Spin-polarized electrons in the n = 2 Landau level at ν = 1/4 with finite-thickness Coulomb repulsion: bounds in the thermodynamic limit

Spin-polarized electrons are restricted to the n = 2 Landau level of the infinite plane, at filling ν = 1/4. In units of the magnetic length ℓ and e²/ℓ, the potential's Fourier transform is 2πf(q)/q with f = (8 + (9/2) q + (3/4) q²)/[8(1 + (1/2) q)³], the level's form factor is F(q) exp(−q²/4) with F = 1 − q² + (1/8) q⁴, and a uniform background cancels the q = 0 term. Bound e, the least energy per particle of a translation-invariant state.

Bounds are rounded outwards (lower ones down, upper ones up). Gaps come from the printed numbers.

A full level has the exchange energy −X, with X = ½∫ f F² exp(−q²/2) dq ≈ 0.23864 (rounded up), and uniform Hartree–Fock has e₀ = −νX ≈ −0.0597. Fourier components b_G of the local filling add Σ b_G² U(G)/(2ν), where U is the direct minus the exchange potential. These periodic states (the crystals are triangular), averaged over translations, bound e from above. Each shows its first shells with |b_G| > 0.002, with U at the unrounded G, and r collects the other shells and the rounding.
Stripes of wave number 1, G ≈ 1.00, 2.00, 3.00: e₀ + 2·[2·0.225²·(−0.391) + 2·0.159²·(−0.328) + 2·0.075²·(−0.304) + r] ≤ −0.184, with r ≈ −0.003.
Electron crystal, G ≈ 1.35, 2.33, 2.69: e₀ + 2·[6·0.159²·(−0.358) + 6·0.064²·(−0.327) + 6·0.041²·(−0.316) + r] ≤ −0.191, with r ≈ −0.0003.
Two-electron bubbles, G ≈ 0.95, 1.65, 1.90: e₀ + 2·[6·0.154²·(−0.387) + 6·0.041²·(−0.331) + 6·0.009²·(−0.328) + r] ≤ −0.1975, with r ≈ −0.01036.
Three-electron bubbles, G ≈ 0.78, 1.35, 1.56: e₀ + 2·[6·0.153²·(−0.312) + 6·0.037²·(−0.358) + 6·0.005²·(−0.336) + r] ≤ −0.176, with r ≈ −0.0115.

The pair projector on relative angular momentum m has the Fourier transform 4π L_m(q²) exp(−q²/2), with Laguerre's L_m. A positive-definite interaction costs at least its Hartree energy less its self-energy, which for that projector is ν − (−1)^m per particle. Pairs with even m don't occur, so their energies can be changed freely, and the others can be lowered. So add any pair energies w_m with w_m ≤ 0 for odd m and P(q) = f F² + 2q Σ w_m L_m(q²) ≥ 0 for q ≥ 0. Then e ≥ −X − (3/4) Σ_even w_m + (5/4) Σ_odd w_m.
With w₀, …, w₆ = −0.0228, 0, −0.0109, −0.0077, −0.0155, −0.0047, 0, Σ w_m L_m(x) = −0.0616 + 0.1304 x − 0.174 x²/2! + 0.1167 x³/3! − 0.039 x⁴/4! + 0.0047 x⁵/5!, at x = q². An exact root count shows P ≥ 0, with local minima of 4.6×10⁻⁵ at q ≈ 1.09, 0.0020 at q ≈ 2.35 and 0.10 at q ≈ 3.68. So e ≥ −0.23864 + (−3/4)·(−0.0492) + (5/4)·(−0.0124) ≥ −0.2173.
With w₀, …, w₈ = −0.0281, 0, −0.0128, −0.0103, −0.0188, −0.0074, −0.002, −0.0004, 0.0003, Σ w_m L_m(x) = −0.0795 + 0.1811 x − 0.2605 x²/2! + 0.1967 x³/3! − 0.0788 x⁴/4! + 0.011 x⁵/5! + 0.0036 x⁶/6! − 0.002 x⁷/7! + 0.0003 x⁸/8!, at x = q². An exact root count shows P ≥ 0, with local minima of 0.00064 at q ≈ 1.12, 0.0053 at q ≈ 2.22 and 0.11 at q ≈ 3.18. So e ≥ −0.23864 + (−3/4)·(−0.0614) + (5/4)·(−0.0181) ≥ −0.2153.

The table gives the best such bound, with w_m to six places, as more m are used, so its rows are separate certificates that can beat the more coarsely rounded working above. It also describes the dual optimum (uncertified): the rings where P = 0, which carry all its structure factor, and its pairs per particle in each channel, which would be 1/2 without correlations.
m ≤ | e ≥ | gap | first rings, q | pairs, m = 1, 3, … | time
0 | −0.2387 | 30% | – | – | 50 ms
2 | −0.2387 | 30% | – | – | 0.1 s
4 | −0.2387 | 30% | – | – | 90 ms
6 | −0.2171 | 14% | 1.09, 2.35, 3.69 | 0.41, 0, 0 | 0.1 s
8 | −0.2140 | 12% | 1.13, 2.24, 3.34 | 0.30, 0, 0, 0 | 0.2 s
12 | −0.2139 | 12% | 1.15, 2.25, 3.33 | 0.28, 0, 0, 0 | 0.3 s
20 | −0.2139 | 12% | 1.14, 2.23, 3.05 | 0.29, 0, 0, 0 | 0.5 s
32 | −0.2138 | 12% | 1.13, 2.22, 2.98 | 0.30, 0, 0, 0 | 1 s
So −0.2138 ≤ e ≤ −0.1975, with the lower bound from the row m ≤ 32, whose own certificate isn't printed. Gaps are shares of e₀ − (−0.1975) = 0.1378, and include the trial state's error.

Other fillings, with m ≤ 20:
ν | e ≥ | e ≤ | best state tried
1/6 | −0.2056 | −0.1928 | electron crystal
1/3 | −0.2203 | −0.2032 | two-electron bubbles
2/5 | −0.2246 | −0.2056 | three-electron bubbles
1/2 | −0.2278 | −0.2094 | three-electron bubbles